Glauber dynamics of the Ising model with mixed couplings on the checkerboard lattice

Every site of the checkerboard lattice (each site has 4 axial bonds and 2 diagonal bonds) has a spin + or −. A configuration's weight has a factor 3/2 per axial bond with equal spins and 4/5 per diagonal bond with equal spins. At rate 1 each site is redrawn given the rest. Bound the generator's least nonzero decay rate Δ, for all large periodic systems whose sides are multiples of 6 cells.

All bounds and ranges are rounded outwards (lower limits down, upper ones up). The percentage width comes from the printed bounds.

Dobrushin's bound. A one-site difference between two coupled copies heals at rate 1. It spreads to a neighbour no faster than its influence, the total variation by which it changes that neighbour's law. So Δ ≥ 1 − Σ influence. Throughout, outside neighbours are treated as independent, even if shared or adjacent, which only adds cases. A site's law, as one neighbour (the partner) changes, with one row for each value of its odds:
other neighbours | odds +:− without the partner | P(+) if the partner is +, − | influence (decimals rounded up)
axial bond (largest only):
axial +++, diagonal ++ | 54:25 | 81/106, 36/61 | 1125/6466
axial ++−, diagonal ++ | 24:25 | 36/61, 16/41 | 500/2501
axial ++−, diagonal +− | 3:2 | 9/13, 1/2 | 5/26
axial ++−, diagonal −− | 75:32 | 225/289, 25/41 | 0.1688
axial +−−, diagonal ++ | 32:75 | 16/41, 64/289 | 0.1688
axial +−−, diagonal +− | 2:3 | 1/2, 4/13 | 5/26
axial +−−, diagonal −− | 25:24 | 25/41, 25/61 | 500/2501
axial −−−, diagonal −− | 25:54 | 25/61, 25/106 | 1125/6466
diagonal bond (largest only):
axial ++++, diagonal + | 81:20 | 81/106, 81/97 | 729/10282
axial +++−, diagonal + | 9:5 | 36/61, 9/13 | 81/793
axial +++−, diagonal − | 45:16 | 9/13, 225/289 | 324/3757
axial ++−−, diagonal + | 4:5 | 16/41, 1/2 | 9/82
axial ++−−, diagonal − | 5:4 | 1/2, 25/41 | 9/82
axial +−−−, diagonal + | 16:45 | 64/289, 4/13 | 324/3757
axial +−−−, diagonal − | 5:9 | 4/13, 25/61 | 81/793
axial −−−−, diagonal − | 20:81 | 16/97, 25/106 | 729/10282
With the largest influences rounded up, 1 − (4·1/5 + 2·9/82) is −4/205, so it fails.

Pairs. Minus the generator is a sum H of projectors hₓ = 1 − (conditional average over site x), which commute unless adjacent, so H² ≥ H + Σ{h,h′} over bonds. Also {h,h′} ≥ −c(h + h′), with c the two sites' maximal correlation given the rest. The largest distinct values:
bond | their odds without each other | joint weights | c²
axial | 24:25, 24:25 | [[576,400], [400,625]] | 200000²/(976·1025·976·1025) = 0.0400
diagonal | 4:5, 4:5 | [[16,25], [25,25]] | 225²/(41·50·41·50) = 81/6724
So the largest c on each bond equals the largest influence, and this gains nothing on Dobrushin.

The coefficient of h may depend on the other sites, which h leaves alone. An exact check shows {h,h′} + ah + a′h′ ≥ 0 with these a, listed by the site's odds without its partner, for partner +, −:
diagonal bond: 81:20 → 0.071, 0.074; 405:64 → 0.053, 0.056; 9:5 → 0.104, 0.102; 45:16 → 0.086, 0.09; 16:45 → 0.09, 0.086; 64:405 → 0.056, 0.053; 20:81 → 0.074, 0.071; 4:5 → 0.113, 0.108; 5:4 → 0.108, 0.113; 5:9 → 0.102, 0.104
axial bond: 54:25 → 0.201, 0.164; 675:128 → 0.209, 0.095; 75:32 → 0.223, 0.15; 128:675 → 0.095, 0.209; 27:8 → 0.205, 0.129; 32:75 → 0.15, 0.223; 24:25 → 0.191, 0.21; 25:24 → 0.21, 0.191; 25:54 → 0.164, 0.201; 3:2 → 0.21, 0.182; 8:27 → 0.129, 0.205; 2:3 → 0.182, 0.21
Over its bonds, a site's a add up, for example, to 2·0.104 + 0.164 + 3·0.191 = 0.945 amid axial +++−, diagonal ++; 0.102 + 0.086 + 0.129 + 3·0.21 = 0.947 amid axial +++−, diagonal +−; 2·0.113 + 2·0.15 + 2·0.21 = 0.946 amid axial ++−−, diagonal ++; 0.108 + 0.108 + 2·0.182 + 2·0.182 = 0.944 amid axial ++−−, diagonal +−; 0.086 + 0.102 + 0.129 + 3·0.21 = 0.947 amid axial +−−−, diagonal +−; 2·0.113 + 2·0.15 + 2·0.21 = 0.946 amid axial ++−−, diagonal −−; 2·0.104 + 3·0.191 + 0.164 = 0.945 amid axial +−−−, diagonal −−; 2·0.056 + 4·0.209 = 0.948 amid axial −−−−, diagonal ++. The largest possible sum is 0.948, so Δ ≥ 0.052.

Clusters. A semidefinite program shares the products in H² among the bonds and the connected sets of k sites, so that each set's Σb{h,h′} + Σah is ≥ 0 for every boundary. Then Δ ≥ 1 − Σa, summed over the sets that contain a site.
k | shapes | boundary cases | Δ ≥ (each a constant) | Δ ≥ (each a depends on the neighbours) | unknowns in the latter | seconds
2 | 2 | 133 | fails (≈ −0.019) | 0.0574 | 44 | 0.09
3 | 4 | 2394 | 0.429 | 0.457 | 274 | 5
Without the positive products of non-neighbours, k = 3 gives 0.457.

Upper bound. Δ ≤ ⟨H²⟩/⟨H⟩ for any test function. Take Σεₓuₓ, with u = 1, −1 on +, − and ε of one sign. With dₓ = hₓuₓ, the ratio is 1 + 2Σ_bonds Re(ε*ε′)⟨dd′⟩/Σ_sites |ε|²⟨d²⟩. Each average lies between its extremes over all boundary conditions of a surrounding patch:
patch | ⟨d²⟩ | ⟨dd′⟩ axial | ⟨dd′⟩ diagonal | Δ ≤
10 sites (0.03 s) | 0.807 to 0.885 | −0.163 to −0.142 | 0.0704 to 0.0895 | 0.561
14 sites (0.04 s) | 0.828 to 0.882 | −0.159 to −0.147 | 0.0764 to 0.0868 | 0.531
20 sites (0.6 s) | 0.861 to 0.874 | −0.157 to −0.153 | 0.0815 to 0.0852 | 0.495
Per cell, the last is 1 + (−8·0.153 + 4·0.0852)/(2·0.874). So 0.457 ≤ Δ ≤ 0.495, a width of 7.7% of the upper bound.